Can He₄H⁸⁺ as a piece of the face-centred cubic lattice hold together at any size?

Nuclei 1–5, of charges 2, 2, 1, 2, 2, are fixed at (0,1,0), (0,1,2), (1,1,1), (2,0,1) and (2,2,1), in units of a/√2. An electron in ℝ³, at distances r₁, …, r₅ from them, has H = −½Δ − 2/r₁ − 2/r₂ − 1/r₃ − 2/r₄ − 2/r₅ in atomic units. Does its ground energy E(a), plus the nuclear repulsion, ever fall below He⁺'s −2? If the charges are multiplied by t, below which t* does some size fall under the scaled atom's −2t²?

Bounds are rounded outwards (lower ones down, upper ones up), with coefficients of −1/a² rounded up and sizes after "up to" rounded down. The gap comes from the printed bounds.

The point group D₂d makes the sites within {1,2,4,5} equivalent. The repulsion is u/a with u = 8/1 + 8/1.41 + 16/1.73, which with exact distances is between 22.8 and 22.9. So He₄H⁸⁺ can be bound only where B = a(−2 − E) exceeds u.

Large a. For any vector field F, ‖∇ψ + Fψ‖² ≥ 0 shows that E is above the least value of W = potential + ½div F − ½F². Take F radial, of size Z(1 − r²/(0.5a)²), within 0.5a of each nucleus Z, and zero elsewhere. There the other charges Z′, at distances xa, attract by at most Φ/a + Gr/a², with Φ = Σ Z′/x and G = Σ Z′/(x(x − 0.5)). So W ≥ −Z²/2 − Φ/a − Gr/a² + (Z²r²/2 − 2Zr)/(0.5a)². Minimizing over r leaves −Z²/2 − Φ/a − (2 + 0.25G/Z)²/(0.5a²). Outside, W is harmonic, and it jumps up on leaving a sphere, so it is no lower. With exact distances and Φ and G rounded up, E is above the least of these:
site 1: Φ = 1/1 + 2/1.41 + 4/1.73 ≈ 4.73 and G = 1/(1×0.5) + 2/(1.41×0.914) + 4/(1.73×1.23) ≈ 5.43, giving −2 − 4.73/a − 14.4/a²;
site 3: Φ = 8/1 ≈ 8 and G = 8/(1×0.5) ≈ 16, giving −0.5 − 8/a − 72/a².

Small a. E rises with a (Lieb–Simon) from the united atom's −40.5, so B ≤ u up to a = 22.8/38.5 ≥ 0.59. Birman–Schwinger floors carry that on. They keep 3 shells of Sturmians a site, and overstate the attraction by giving all later shells the next one's strength, 1/4:
E(0.59) ≥ −12 covers a ≤ 22.8/10, so up to 2.2.
E(2.2) ≥ −7.04 covers a ≤ 22.8/5.04, so up to 4.5.
From 4.5 on, the large-a formula gives B ≤ 17.3 ≤ 22.8. So no size of this He₄H⁸⁺ is bound. With 1 and 2 shells the steps only get to 1.7 and 3. It takes 2 steps with 3 shells (20 ms) and 2 steps with 4 shells (20 ms).

Charges times t, at size a/t, have t² times the energy and t³ times the repulsion, so t* = sup B/u. (Below it the cluster beats one atom and bare nuclei, though it may still break up in other ways.) The floors below use 16 shells, or where starred Neumann bracketing with a sphere around each nucleus. Between rows E rises, and a²E lies above its chord, being a minimum of functions linear in a. That gives a ceiling on B throughout the stretch from the row before. The last column, from Gaussians, is uncertified.
a | E ≥ | B ≤ | B ≤, throughout | B ≈
0.25 | −20.38 | 4.60 | 5.10 | 4.59
0.5 | −13.30 | 5.65 | 5.65 | 5.65
0.75 | −9.978 | 5.99 | 5.99 | 5.98
1 | −8.039 | 6.04 | 6.06 | 6.04
1.25 | −6.766 | 5.96 | 6.05 | 5.95
1.5 | −5.869 | 5.81 | 5.96 | 5.80
2 | −4.707 | 5.42 | 5.81 | 5.39
2.5 | −4.040 | 5.10 | 5.42 | 5.03
3 | −3.664 | 5.00 | 5.11 | 4.84
4 | −3.289 | 5.16 | 5.24 | 4.75
5 | −3.104 | 5.52 | 5.53 | 4.73
6 | −3.007 | 6.05 | 6.05 | 4.73
7.5 | −2.857* | 6.43 | 6.47 | 4.73
10 | −2.604* | 6.04 | 6.61 | 4.72
Beyond 10, the large-a formula gives B ≤ 6.17. At a = 1 a Sturmian trial function has E ≤ −8.032, so B reaches 6.03. The ceiling 6.61 comes from 7.5 ≤ a ≤ 10, where B is really about 4.72, so most of the slack there is in the floors. So 6.03/22.9 ≤ t* ≤ 6.61/22.8, or t* is in [0.263, 0.290], a gap of 10% of the lower end.